Raising a 2-RDM bound without knowing the answer: 7 electrons in 7 orbitals of the radical C=C1[CH]N1

The radical C₃H₄N (SMILES C=C1[CH]N1, with its heavy atoms numbered from the left). Bond lengths in Å: C1–C2 1.32; C1–H5 1.07; C1–H6 1.08. We keep 7 electrons in 7 localized ROHF/6-31G orbitals of the doublet, and freeze the other 22. Filled in the mean field: 1 = σ(C1–H5), 2 = σ(C1–H6), 3 = π(C1–C2). Half filled: 4 = p(C3). Empty: 5 = π*(C1–C2), 6 = σ*(C1–H5), 7 = σ*(C1–H6).

H = Σ h_pq E_pq + ½ Σ (pq|rs)(E_pq E_rs − δ_qr E_ps), where E_pq = a_p†a_q + b_p†b_q, and a and b annihilate up and down electrons. Our bounds are for this finite model, defined by these rounded integrals, with h_pq = h_qp, (pq|rs) = (qp|rs) = (rs|pq) and all others zero. Repulsion integrals under 15 were replaced by their mean field. All energies are in millihartree.
h11 = −3078, h22 = −3068, h33 = −2568, h44 = −1583, h55 = −2221, h66 = −2186, h77 = −2178, h12 = −134, h13 = 1, h14 = −2, h16 = −348, h17 = −57, h23 = 3, h24 = 2, h26 = −58, h27 = −352, h34 = 176, h35 = −280, h45 = 242, h46 = −2, h47 = 2, h56 = −9, h57 = 2, h67 = −22
(11|11) = 687, (11|22) = 405, (11|33) = 373, (11|44) = 187, (11|55) = 376, (11|66) = 642, (11|77) = 411, (22|22) = 687, (22|33) = 372, (22|44) = 181, (22|55) = 375, (22|66) = 412, (22|77) = 642, (33|33) = 450, (33|44) = 260, (33|55) = 457, (33|66) = 369, (33|77) = 368, (44|44) = 498, (44|55) = 291, (44|66) = 185, (44|77) = 180, (55|55) = 489, (55|66) = 372, (55|77) = 372, (66|66) = 648, (66|77) = 418, (77|77) = 649
(12|12) = 17, (13|13) = 19, (15|15) = 22, (16|16) = 157, (17|17) = 21, (23|23) = 19, (25|25) = 22, (26|26) = 21, (27|27) = 158, (34|34) = 22, (35|35) = 128, (45|45) = 31, (56|56) = 15, (57|57) = 15, (67|67) = 21
(11|12) = 17, (11|26) = 29, (11|27) = 99, (11|34) = −49, (11|35) = 96, (11|45) = −50, (22|12) = 17, (22|16) = 99, (22|17) = 29, (22|34) = −52, (22|35) = 96, (22|45) = −52, (33|16) = 74, (33|27) = 75, (33|34) = −28, (33|35) = −15, (33|45) = −33, (33|67) = −18, (44|16) = 18, (44|27) = 21, (44|34) = 53, (44|35) = −38, (44|45) = 68, (55|16) = 80, (55|27) = 80, (55|34) = −20, (55|35) = −34, (55|45) = −28, (55|67) = −15, (66|26) = 22, (66|27) = 103, (66|34) = −48, (66|35) = 93, (66|45) = −49, (77|16) = 103, (77|17) = 22, (77|34) = −50, (77|35) = 93, (77|45) = −51
(12|17) = 16, (12|26) = 16, (13|15) = 19, (13|56) = 15, (15|56) = 16, (16|27) = 41, (16|34) = −15, (16|35) = 32, (16|45) = −16, (17|67) = 17, (23|25) = 20, (23|57) = 15, (25|57) = 16, (26|67) = 18, (27|35) = 32, (27|45) = −15, (34|35) = −29, (34|45) = 21, (35|45) = −20

We want a good lower bound on the energy E of the lowest doublet, and will compare with a trial state only at the end. The variational 2-RDM (two-electron reduced density matrix) lower bound, or bootstrap, is a semidefinite program. Its unknowns are the one- and two-body moments (expectation values), and it minimizes ⟨H⟩ under conditions that the true state meets. The moments that it finds, the minimizer, need not be those of any state. They can be taken real, and averaged over spin rotations. For an open shell, averaging over rotations makes the program smaller but the bound weaker. We start with the sum rules ⟨N⟩ = 7, ⟨E_pq N⟩ = 7⟨E_pq⟩ and ⟨S²⟩ = ¾, and with ⟨O†O⟩ ≥ 0 for every O that removes two electrons (the P condition), adds two (Q) or moves one (G). At each step we try further conditions, going on to larger ones, up to a limit, if none gains much. We shortlist them by their results, and from that list keep the cheapest that gains at least three quarters as much as the best.

For orbital 1, say, α1 = a1†a1, β1 = b1†b1, α1′ = 1 − α1, n1 = E11, m1 = 2 − n1, S1 is its spin, and s1 projects on single occupation. Numbers are computed in floating point unless they are called proved. Proved bounds are rounded outwards. Unproved energies and gains can be off by 1 in their last digit, as we round them so that they add up. Working uses the printed numbers, an expectation value given without working uses the unrounded moments, and a 0 may be a small number rounded.

Step 1. P, Q and G give −11528.437. We show a few of the moments, rounded, in units of 10⁻⁴.
moment | meaning | minimizer
m3 | holes in π(C1–C2) | 699
n5 | electrons in π*(C1–C2) | 681
m2 | holes in σ(C1–H6) | 208
m3n5 | holes in π(C1–C2) times electrons in π*(C1–C2) | 1293
m2n7 | holes in σ(C1–H6) times electrons in σ*(C1–H6) | 384
m1n6 | holes in σ(C1–H5) times electrons in σ*(C1–H5) | 378
S4·S5 | spin correlation of p(C3) and π*(C1–C2) | −97
S3·S4 | spin correlation of π(C1–C2) and p(C3) | −69
S2·S4 | spin correlation of σ(C1–H6) and p(C3) | 40
E53² | a pair from π(C1–C2) to π*(C1–C2) | −3207
E72² | a pair from σ(C1–H6) to σ*(C1–H6) | −1782
E61² | a pair from σ(C1–H5) to σ*(C1–H5) | −1767

Erdahl's T1 condition is ⟨O†O + OO†⟩ ≥ 0 for any sum O of products of three annihilators. The three-body terms cancel. T2 is like T1, but for products of a creator followed by two annihilators. The negative eigenvalues of the whole T1 matrix, over spin orbitals, add up to −2064 in those units, with most weight on products of the orbitals 345 (15%), 136 (6%), 237 (6%) and 146 (6%). Those of T2 add up to −9329, led by 5†35 (4%), 3†34 (4%), 3†35 (4%) and 5†45 (4%).

To find the numbered tests, we scan thousands of simple inequalities at the minimizer, and pick a few that it breaks, favouring short ones with a large estimated gain.

(1) The spin of p(C3) can couple to σ(C1–H6) only while that holds one electron, and S2·S4 is −¾ in a singlet and ¼ in a triplet. So S2·S4 ≤ ¼ s2.
⟨¼ s2 − S2·S4⟩ = ¼(18) − 40 = −35.5, which is impossible.

(2) X = α4 + α5 − α3′ takes integer values, so X(X − 1) ≥ 0.
⟨½X(X − 1)⟩ = ⟨α3′ − α3′α4 − α3′α5 + α4α5⟩ = 350 − 201 − 320 + 122 = −49, which is impossible.

T2′ extends T2 by letting each of its two squares add its own single annihilators, on any of the same orbitals, to O. Braces limit O to some orbitals. Three sets in braces give the orbitals for each of O's three factors. Doublet or quartet limits O to that spin. We can ask that a few orbitals have a positive reduced density matrix, with only the electron numbers and spins that the other orbitals can complete. Its higher moments are new unknowns, shared with any other condition on those orbitals.
A condition's cost is its number of Lagrange multipliers: one for an equation or inequality, and r(r + 1)/2 for each spin block with r rows, which makes 3724 for P, Q and G. Its least eigenvalue is that of its matrix at the current minimizer, in the moments' units, with a row for each distinct product of operators. Its gain is the rise in the bound when we add it and solve again. A density matrix has a row for each allowed state. Higher moments are chosen to make the least eigenvalue as large as possible, even where kept conditions share them.
To search for good orbitals for a type of condition, we estimate the gains of many choices, solve with up to three of the most promising, and list the best. Other candidates may just take the orbitals of a numbered test. In all we solve with 12 conditions, and list 8.
condition | cost | least eigenvalue | gain
(1) alone | 1 | – | 0.059
(2) alone | 1 | – | 0.326
density matrix of {2,4} | 15 | −18 | 0.059
(2) for every choice of orbitals | 35 | – | 0.365
T1 on {3,4,5} | 37 | −54 | 1.806
quartet T2 on {3,4,5} | 45 | −81 | 1.167
T2′ on {5}†{4}{3,5} | 58 | −50 | 0.152
density matrices of {2,4,7} and {3,4,5} | 210 | −5.8 | 1.947
We keep T1 on {3,4,5}, and the bound rises to −11526.631.

Step 2. The unit is now 10⁻⁵. From here on we mostly pick moments that have changed a lot, or that a test below depends on.
moment | meaning | last minimizer | minimizer
m1 | holes in σ(C1–H5) | 2055 | 1966
S1·S7 | spin correlation of σ(C1–H5) and σ*(C1–H6) | −80 | −82
S4·S6 | spin correlation of p(C3) and σ*(C1–H5) | 312 | −213
S4·S7 | spin correlation of p(C3) and σ*(C1–H6) | 329 | −53
E43E53 | electrons from π(C1–C2) to p(C3) and from π(C1–C2) to π*(C1–C2) | 3856 | 5174

The negative eigenvalues of T1 add up to −15560, led by 146 (8%), 257 (7%), 247 (7%) and 156 (6%). Those of T2 add up to −71173, led by 5†16 (2%), 3†16 (2%), 3†27 (2%) and 5†37 (2%).

(3) W = 2 S1·S6 + S1·S7 vanishes unless σ(C1–H5) has an unpaired electron. If only orbital 6 has one too, W ≥ −3/2, and if only 7 has, W ≥ −¾. If both have, W is ¾ in the quartet and −¾ ± ½√3 in the doublets. So, rounding down, W ≥ −(13/8) s1.
⟨(13/8) s1 + 2 S1·S6 + S1·S7⟩ = (13/8)(155) + 2(−126) + (−82) ≈ −82, which is impossible.

(4) This tests the amplitude for moving a pair from σ*(C1–H5) to σ*(C1–H6) with the T1 operators u = a1a6b6 and v = a1a7b7, writing (u,v) for ⟨u†v + vu†⟩.
(u,u) = ⟨α1α6β6 + α1′α6′β6′⟩ = ⟨α1′ − α1′α6 − α1′β6 + α6β6⟩ = 983 − 956 − 872 + 855 = 10
(v,v) = ⟨α1α7β7 + α1′α7′β7′⟩ = ⟨α1′ − α1′α7 − α1′β7 + α7β7⟩ = 983 − 173 − 118 + 871 = 1563
(u,v) = ⟨a7†b7†b6a6⟩ = 408
For O = 5u − v, (O,O) = 25(10) + 1563 − 10(408) = −2267, which is impossible.

We solve with 33 conditions, and list 12. From a long list like this one we also drop some at random, but never the best of all.
condition | cost | least eigenvalue | gain
(3) alone | 1 | – | 0.009
T1 on {1,6,7} | 37 | −98 | 0.161
T1 on {7}{1,2,5}{1,2,5} | 51 | −128 | 0.420
density matrix of {1,6,7} | 105 | −11 | 0.274
quartet T2 on {1,2,6,7} | 300 | −162 | 0.623
density matrices of {1,2,6}, {1,2,7} and {1,6,7} | 315 | −12 | 0.683
T2′ on {1,6}†{1,6}{3,5} | 336 | −391 | 0.292
T1 on {1,6}{1,3,5,6,7}{3,4,5,6,7} | 1312 | −451 | 0.954
density matrices of {1,2,6,7} and {2,3,5,7} | 1886 | −8.3 | 1.578
T1 on {1,2,3,5,6,7} | 2695 | −428 | 2.024
quartet T2 on {1,2,3,6,7}†{1,3,5,6,7}{2,3,5,6,7} | 2850 | −322 | 0.920
T2′ on {1,2,6,7} | 2928 | −309 | 0.873
We keep the density matrices of {1,2,6,7} and {2,3,5,7}, and the bound rises to −11525.053.

Step 3. The unit is now 10⁻⁴.
moment | meaning | last minimizer | minimizer
m2n5 | holes in σ(C1–H6) times electrons in π*(C1–C2) | 164 | 56
n5n7 | electrons in π*(C1–C2) times electrons in σ*(C1–H6) | 154 | 48
S1·S3 | spin correlation of σ(C1–H5) and π(C1–C2) | 3 | 6
E76² | a pair from σ*(C1–H5) to σ*(C1–H6) | 82 | 32
E13E65 | electrons from π(C1–C2) to σ(C1–H5) and from π*(C1–C2) to σ*(C1–H5) | −17 | −29

The negative eigenvalues of T1 add up to −970, led by 345 (10%), 146 (10%), 156 (9%) and 247 (8%). Those of T2 add up to −3802, led by 4†35 (4%), 5†16 (4%), 3†16 (4%) and 3†34 (3%).

(5) This tests the amplitude for moving two electrons from σ(C1–H5) and π*(C1–C2) to π(C1–C2) and σ*(C1–H5) with the T1 operators u = a1b3a6, v = b1a3a6 and w = a1b1a5.
(u,u) = ⟨α1β3α6 + α1′β3′α6′⟩ = ⟨α6 + α1′β3′ − α1′α6 − β3′α6⟩ = 95 + 35 − 93 − 34 = 3
(v,v) = ⟨β1α3α6 + β1′α3′α6′⟩ = ⟨α6 + β1′α3′ − β1′α6 − α3′α6⟩ = 95 + 35 − 83 − 37 = 10
(w,w) = ⟨α1β1α5 + α1′β1′α5′⟩ = ⟨α5 + α1′β1′ − α1′α5 − β1′α5⟩ = 335 + 86 − 33 − 37 = 351
(u,v) = ⟨−a1†b3†b1a3⟩ = 4
(u,w) = ⟨a6†b3†b1a5⟩ = −41
(v,w) = ⟨−a3†a6†a5a1⟩ = 69
For O = 3u − 3v + w, (O,O) = 9(3) + 9(10) + 351 − 18(4) + 6(−41) − 6(69) = −264, which is impossible.

(6) This tests the amplitude for moving two electrons from σ(C1–H5) and π*(C1–C2) to π(C1–C2) and σ*(C1–H5) with the T2 operators u = b1†a1b3, v = a5†a1a6, w = b6†a1b5 and x = a6†a1a5.
(u,u) = ⟨α1β1′β3 + α1′β1β3′⟩ = ⟨β1′ − α1′β1′ + α1′β3′ − β1′β3′⟩ = 97 − 86 + 35 − 39 = 7
(v,v) = ⟨α1α5′α6 + α1′α5α6′⟩ = ⟨α6 + α1′α5 − α1′α6 − α5α6⟩ = 95 + 33 − 93 − 32 = 3
(w,w) = ⟨α1β5β6′ + α1′β5′β6⟩ = ⟨β5 − α1′β5 + α1′β6 − β5β6⟩ = 335 − 37 + 83 − 32 = 349
(x,x) = ⟨α1α5α6′ + α1′α5′α6⟩ = ⟨α5 − α1′α5 + α1′α6 − α5α6⟩ = 335 − 33 + 93 − 32 = 363
(u,v) = ⟨a6†b1†b3a5⟩ = −11
(u,w) = ⟨b3†b6†b5b1⟩ = −69
(u,x) = ⟨a6†b3†b1a5⟩ = −41
(v,w) = ⟨a6†b6†b5a5⟩ = 1
(v,x) = 0
(w,x) = ⟨a5†b6†b5a6⟩ = 3
For O = 9u + 5v + 2w + x, (O,O) = 81(7) + 25(3) + 4(349) + 363 + 90(−11) + 36(−69) + 18(−41) + 20(1) + 10(0) + 4(3) = −1779, which is impossible.

We solve with 14 conditions, and list 9.
condition | cost | least eigenvalue | gain
(6) with any coefficients | 10 | −16 | 0.073
density matrix of {1,3,5,6} | 943 | −0.88 | 0.655
T2 on {1,3,5,6}†{1}{1,3,4,5,6,7} | 1200 | −37 | 0.357
T1 on {1,2,3,4,5,6} | 2695 | −42 | 0.720
T1 on {1,2,3,5,6,7} | 2695 | −28 | 0.601
T2′ on {1,3,5,6} | 2928 | −46 | 0.528
all of T1 | 6958 | −49 | 0.961
quartet T2 | 10878 | −39 | 0.759
T2 on {1,3,4,5,6,7}†{1,3,5,6}{3,5,6,7} | 11421 | −56 | 0.711
We keep all of T1, and the bound rises to −11524.092.

Step 4.
moment | meaning | last minimizer | minimizer
m1m3 | holes in σ(C1–H5) times holes in π(C1–C2) | 147 | 45
m1n5 | holes in σ(C1–H5) times electrons in π*(C1–C2) | 140 | 33
n5n6 | electrons in π*(C1–C2) times electrons in σ*(C1–H5) | 135 | 27
E71² | a pair from σ(C1–H5) to σ*(C1–H6) | −164 | −189
E52E73 | electrons from σ(C1–H6) to π*(C1–C2) and from π(C1–C2) to σ*(C1–H6) | 198 | 233

condition | cost | least eigenvalue | gain
density matrices of {1,2,3}, {1,4,6}, {2,4,7} and {3,4,5} | 420 | −0.22 | 0.120
We keep the density matrices of {1,2,3}, {1,4,6}, {2,4,7} and {3,4,5}, and the bound rises to −11523.972.

We stop here, as the conditions' gains have become small next to their total so far.

How much is still missing? The bound has risen by 4.465, while the sum of T2's negative eigenvalues, in units of 10⁻⁴, has gone from −9329 to −198. But that sum can't see what T2 itself misses, so a small one doesn't mean a small gap. To know, we need an upper bound.
A configuration lists the number of electrons in each orbital. The upper bound comes from a trial state, here the lowest doublet eigenvector, at −11523.339. Its main configurations, with their weights rounded down, are 2221000 94.4%, 2201200 2.4%, 2211100 0.84%, 2021002 0.70%, 0221020 0.68%, 2202100 0.25%. So the gap was 5.098 and is now 0.633, with 88% of it closed.

These four additions cost 9301. Leaving out each addition in turn would lose 0.000, 0.121, 0.931 and 0.120. So T1 on {3,4,5} could now be dropped. For comparison, P, Q and G would leave 0.860 with all of T1 at a cost of 6958, or 0.124 with all of T2′ at a cost of 74781.

For the member of the multiplet with Sz = S, which S₊ annihilates, instead of the average over rotations, P, Q and G alone would cost 10675 and leave an energy gap of 2.742.

For the conditions that we kept, the Lagrange multipliers write H as a constant plus terms with nonnegative expectation values (a sum-of-squares certificate, too long to print). Rounding them and the trial state, checking in exact arithmetic and rounding the result outwards proves −11523.973 ≤ E ≤ −11523.339.
Evaluating the certificate in the trial state shows where the remaining gap is, rounded so as to add up: 0.015 in P, 0.005 in Q, 0.351 in G, 0.047 in the density matrices of {1,2,6,7} and {2,3,5,7}, 0.172 in all of T1 and 0.043 in the density matrices of {1,2,3}, {1,4,6}, {2,4,7} and {3,4,5}. The other condition has under 0.001.